Weighted Anderson clusters for a spin-½ Heisenberg strip with four sites, one pentagon and one pendant spin per cell

Each cell n ∈ ℤ has spins aₙ, bₙ, cₙ and dₙ of length ½ (ħ = 1), and

H = Σₙ [aₙ·bₙ + aₙ·cₙ + cₙ·aₙ₊₁ + 0.25 bₙ·bₙ₊₁ + cₙ·dₙ].

Bound the ground-state energy per cell, e, by sharing each coupling among its copies in a finite cluster, equally and then optimally.

Gaps come from the printed, rounded bounds.

If the translates of K add up to H, then e is at least K's lowest level. All bounds are verified and rounded outwards. On the consecutive sites a₁, b₁, c₁, d₁, a₂, b₂ (written a₁…b₂), equal shares give

K = (1/2) (a₁·b₁ + a₂·b₂) + a₁·c₁ + c₁·a₂ + (1/4) b₁·b₂ + c₁·d₁.

The sectors of K begin at −1.782 for total spin 0 (5 multiplets), −1.501 for 1 (9), −0.992 for 2 (5) and 1.0625 for 3 (1). So e ≥ −1.782.

On a₁…c₂, equal shares give

K = (1/2) (a₁·b₁ + a₂·b₂ + a₁·c₁ + a₂·c₂) + c₁·a₂ + (1/4) b₁·b₂ + c₁·d₁.

The sectors of K begin at −1.808 for total spin ½ (14 multiplets), −1.339 for 3/2 (14), −0.762 for 5/2 (6) and 1.0625 for 7/2 (1). So e ≥ −1.808.

The lowest multiplet has ⟨a₁·b₁⟩ = −0.71 and ⟨a₂·b₂⟩ = −0.40; ⟨a₁·c₁⟩ = −0.11 and ⟨a₂·c₂⟩ = −0.47. To first order, moving part of a positive coupling to a copy with a higher mean raises the level. Optimizing and rounding gives

K = 0.2 a₁·b₁ + 0.8 a₂·b₂ + 0.7 a₁·c₁ + 0.3 a₂·c₂ + c₁·a₂ + 0.25 b₁·b₂ + c₁·d₁.

The sectors of K begin at −1.729 for total spin ½, −1.578 for 3/2, −0.873 for 5/2 and 1.0625 for 7/2. So e ≥ −1.729. This cluster's −1.727 in the table below uses the shares before rounding.

Matrix-product states of bond dimension χ give e ≤ −1.599 (χ = 2), −1.7032 (χ = 4), −1.7068 (χ = 8) and −1.7070 (χ = 16 to 48). For 12 of the 29 clusters tried, picked by their results, the table has the lower bound with equal shares, that level's total spin, and the bound with optimized shares. A gap is the distance to −1.7070 as a fraction of |e| ≈ 1.7070.

cluster | spins | states | equal shares | total spin | gap | optimized | gap | time
a₁…b₂ | 6 | 64 | −1.782 | 0 | 4.4% | −1.782 | 4.4% | 0.01 s
a₁…c₂ | 7 | 128 | −1.808 | ½ | 5.9% | −1.727 | 1.2% | 0.04 s
d₁…c₃ | 8 | 256 | −1.808 | degenerate | 5.9% | −1.727 | 1.2% | 0.04 s
c₁…c₃ | 9 | 512 | −1.795 | ½ | 5.2% | −1.720 | 0.76% | 0.08 s
a₁…b₃ | 10 | 1024 | −1.750 | 0 | 2.5% | −1.7144 | 0.43% | 0.2 s
a₁…c₃ | 11 | 2048 | −1.767 | ½ | 3.5% | −1.7120 | 0.29% | 0.2 s
b₁…d₃ | 11 | 2048 | −1.776 | ½ | 4.0% | −1.720 | 0.76% | 0.3 s
c₁…a₄ | 11 | 2048 | −1.773 | ½ | 3.9% | −1.7167 | 0.57% | 0.3 s
d₁…b₄ | 11 | 2048 | −1.750 | ½ | 2.5% | −1.7144 | 0.43% | 0.3 s
a₁…d₃ | 12 | 4096 | −1.765 | 0 | 3.4% | −1.7120 | 0.29% | 0.4 s
c₁…c₄ | 13 | 8192 | −1.760 | ½ | 3.1% | −1.7112 | 0.25% | 0.7 s
a₁…b₄ | 14 | 16384 | −1.738 | 0 | 1.8% | −1.7105 | 0.21% | 3 s

So −1.7105 ≤ e ≤ −1.7070. The lower bound comes from the row a₁…b₄, by a separate certificate that is not printed. Optimized, a₁…c₂ already beats the −1.738 of 14 spins with equal shares. The cluster b₁…d₃, which cuts a₁·b₁, a₁·c₁, b₀·b₁ on the left and c₃·a₄, b₃·b₄ on the right, leaves an optimized gap of 0.0130, which is 2.6 times the 0.0050 of a₁…c₃, which cuts c₀·a₁, b₀·b₁ on the left and c₃·a₄, b₃·b₄, c₃·d₃ on the right. On a₁…c₃ optimizing gains 0.0550. With the rest kept equal, reweighting aₙ·bₙ, aₙ·cₙ, cₙ·aₙ₊₁ and cₙ·dₙ alone recovers 99.7% of the unrounded gain; bₙ·bₙ₊₁ alone, 4% (separate gains need not add up).

On a₁…b₄, the rounded shares below, listed from left to right, prove e ≥ −1.7106. This cluster's −1.7105 in the table above uses the shares before rounding. At the optimum, some state of the lowest level gives all copies of a term one mean. The means are uncertified.

term | copies' means at equal shares | new shares | common mean at the optimum | trial state
aₙ·bₙ | −0.68, −0.63, −0.63, −0.68 | 0.01, 0.49, 0.49, 0.01 | −0.647 | −0.651
aₙ·cₙ | −0.25, −0.23, −0.23 | 0.14, 0.49, 0.37 | −0.214 | −0.207
cₙ·aₙ₊₁ | −0.23, −0.23, −0.25 | 0.37, 0.49, 0.14 | −0.214 | −0.207
bₙ·bₙ₊₁ | 0.04, 0.03, 0.04 | 0.06, 0.13, 0.06 | 0.022 | 0.023
cₙ·dₙ | −0.62, −0.62, −0.62 | 0.27, 0.46, 0.27 | −0.642 | −0.648

Periodic rings have the uncertified energies per cell −1.7072 for 3 cells (inside [−1.7105, −1.7070]) and −1.707070 for 4 (inside).

With coupling J on aₙ·bₙ, aₙ·cₙ, cₙ·aₙ₊₁ and cₙ·dₙ, the cluster a₁…c₂ has these rounded best shares. The upper bounds use χ ≤ 16.

J | equal-share bound | shares of aₙ·bₙ | aₙ·cₙ | e ≥ | e ≤
0.25 | −0.541 | 0.125, 0.125 | 0.25, 0 | −0.509 | −0.441
0.5 | −0.935 | 0.2, 0.3 | 0.4, 0.1 | −0.880 | −0.854
1.5 | −2.704 | 0.15, 1.35 | 0.85, 0.65 | −2.586 | −2.564
2 | −3.604 | 0.25, 1.75 | 1, 1 | −3.463 | −3.423